Six neutrons in the 1g9/2 shell with an attraction in J = 8 pairs alone: bounds on the lowest I = 4 level

Six neutrons occupy one j = 9/2 orbit, a finite basis of 10 states. In MeV,
H = −n₈,
where n_J counts the pairs of angular momentum J = 0, 2, …, 8. The lowest level thus has as many J = 8 pairs as its quantum numbers permit. Bound E, the lowest of the three levels with total spin I = 4.

Bounds are rounded outwards (lower ones down, upper ones up), and the certificate's collected terms down. Gaps and percentages come from the printed numbers.

⟨H⟩ depends only on the mean n_J ≥ 0, so minimizing it under any conditions that every state obeys bounds E from below. There are 6·5/2 = 15 pairs, so E ≥ 15·(−1) = −15. Written as a sum over pairs, I² fixes X = 6 n₂ + 20 n₄ + 42 n₆ + 72 n₈ at I(I + 1) + 6·4·j(j + 1) = 20 + 594 = 614. These sum rules give −8.53, at n₀ = 233/36 and n₈ = 307/36.

The square of the rank-k multipole operator (k = 2, …, 9) can't be negative. Recoupled into pairs, it is G_k = 6 + 2 Σ R_k(J) n_J ≥ 0, with R_k(J) = −10{9/2 9/2 J; 9/2 9/2 k} (a 6j symbol). The four holes form pairs too. In a channel of w = 2J + 1 states, reordering the operators counts h_J = n_J + w(1 − 2·6/10) ≥ 0 of them, so n₀ ≥ 1/5, n₂ ≥ 1, n₄ ≥ 9/5, n₆ ≥ 13/5 and n₈ ≥ 17/5. With v particles unpaired (the seniority), the quasi-spin Casimir gives n₀ = (6 − v)(6 − v)/20. The levels divide into 1 with v = 2 and 2 with v = 4, so n₀ ≤ 4/5.

Of these 14 inequalities the minimum violates eight. Each step imposes the violated one that raises the bound most. Only the closest runners-up are named, and bounds come from the unrounded minima.
1. Imposing n₆ ≥ 13/5 gives E ≥ −7.02, at n₀ = 97/18, n₆ = 13/5 and n₈ = 631/90. In its place, G₃ (which was −15) would give −7.04, G₉ (which was −6.9) would give −7.35 and n₀ ≤ 4/5 would give −8.02.
2. G₃ = 6 − (858 n₀ + 299 n₂ − 347 n₄ − 160 n₆ + 420 n₈)/429 is −10.7 there. Imposing G₃ ≥ 0 gives E ≥ −6.05, at n₂ ≈ 4.11, n₄ ≈ 2.24, n₆ = 13/5 and n₈ ≈ 6.05. In its place, G₉ (which was −4.8) would give −6.36, n₄ ≥ 9/5 would give −6.52 and n₀ ≤ 4/5 would give −6.60.
3. Imposing n₀ ≥ 1/5 gives E ≥ −6.03, at n₀ = 1/5, n₂ ≈ 3.760, n₄ ≈ 2.413, n₆ = 13/5 and n₈ ≈ 6.028.
Now all 14 hold. For a certificate, subtract the conditions with rounded multipliers, collect terms, and give all 15 pairs the lowest coefficient:
H ≥ H − 0.3797 h₆ − 0.1355 G₃ − 0.0891 h₀ + 0.01457 (X − 614)
≥ −8.7540 + 0.1819 n₀ + 0.1818 n₂ + 0.1817 n₄ + 0.1817 n₆ + 0.1816 n₈
≥ −8.7540 + 15·0.1816 ≥ −6.03.
Leaving out one group at a time, the linear program falls to −6.44 without the hole pairs and to −6.22 without the odd-rank G_k, and can spare seniority or the even-rank G_k.

Trial states in this sector bound E from above. The one of seniority 2, with n_J ≈ 0.80, 1.68, 2.84, 5.00, 4.68, gives E ≤ −4.68. The best I = 4 vector in 13 determinants (20 ms), with n_J ≈ 0.20, 3.06, 2.80, 3.47, 5.47, gives E ≤ −5.47. (A state of greatest G₂ does as well, to two decimals.) The best vector's excess of 0.56 MeV over −6.03 comes from the certificate's terms (multiplier times value in the unrounded state), led by 0.3797·0.867 for h₆ (59%) and 0.1355·1.67 for G₃ (40%). The other 1% is rounding and smaller terms.

For O of the form a†a†a† (T1) or a†a†a (T2), the three-body terms of O†O + OO† ≥ 0 cancel, which leaves 22 matrix conditions on the n_J, of size ≤ 5. Step 3 violates nine, above all T2 at rank 3/2. That one implies −97 n₀ − 24 n₂ + 95 n₄ + 178 n₆ − 125 n₈ ≥ 0, where step 3 has −171, and this cut alone gives −5.77. With all 22, a minimum (uncertified) has n_J ≈ 0.50, 2.76, 2.99, 3.09, 5.66.
conditions | E ≥ | gap | time
sum rules | −8.53 | 306% | <1 ms
linear program | −6.03 | 56% | 1 ms
+ T1 | −5.80 | 33% | 20 ms
+ T2 | −5.67 | 20% | 30 ms
Gaps to the upper bound are shares of the 1 MeV spread of the pair energies. So −5.67 ≤ E ≤ −5.47 MeV, with the lower bound from the T2 row, whose own certificate isn't printed.

Nearby spins have these numbers of levels, two lower bounds and upper bound.
I | levels | linear program | + T1, T2 | E ≤
0 | 2 | −5.74 | −5.43 | −5.42
2 | 2 | −5.83 | −5.50 | −5.39
3 | 1 | −5.92 | −5.50 | −4.11
4 | 3 | −6.03 | −5.67 | −5.47
5 | 1 | −6.18 | −5.79 | −4.96
6 | 3 | −6.35 | −5.93 | −5.74
7 | 1 | −6.56 | −6.09 | −5.70
8 | 2 | −6.79 | −6.28 | −6.14
A further trial vector, of unrestricted spin, puts the ground state at or below −7.18. Run on all 11 possible spins, listed or not, the linear program leaves I = 10 or 12 for it, the least bound among the rest being −7.05 at I = 9. Adding T1 and T2 proves that I = 12, the least bound among the rest being −7.05 at I = 9, where only the linear program was run.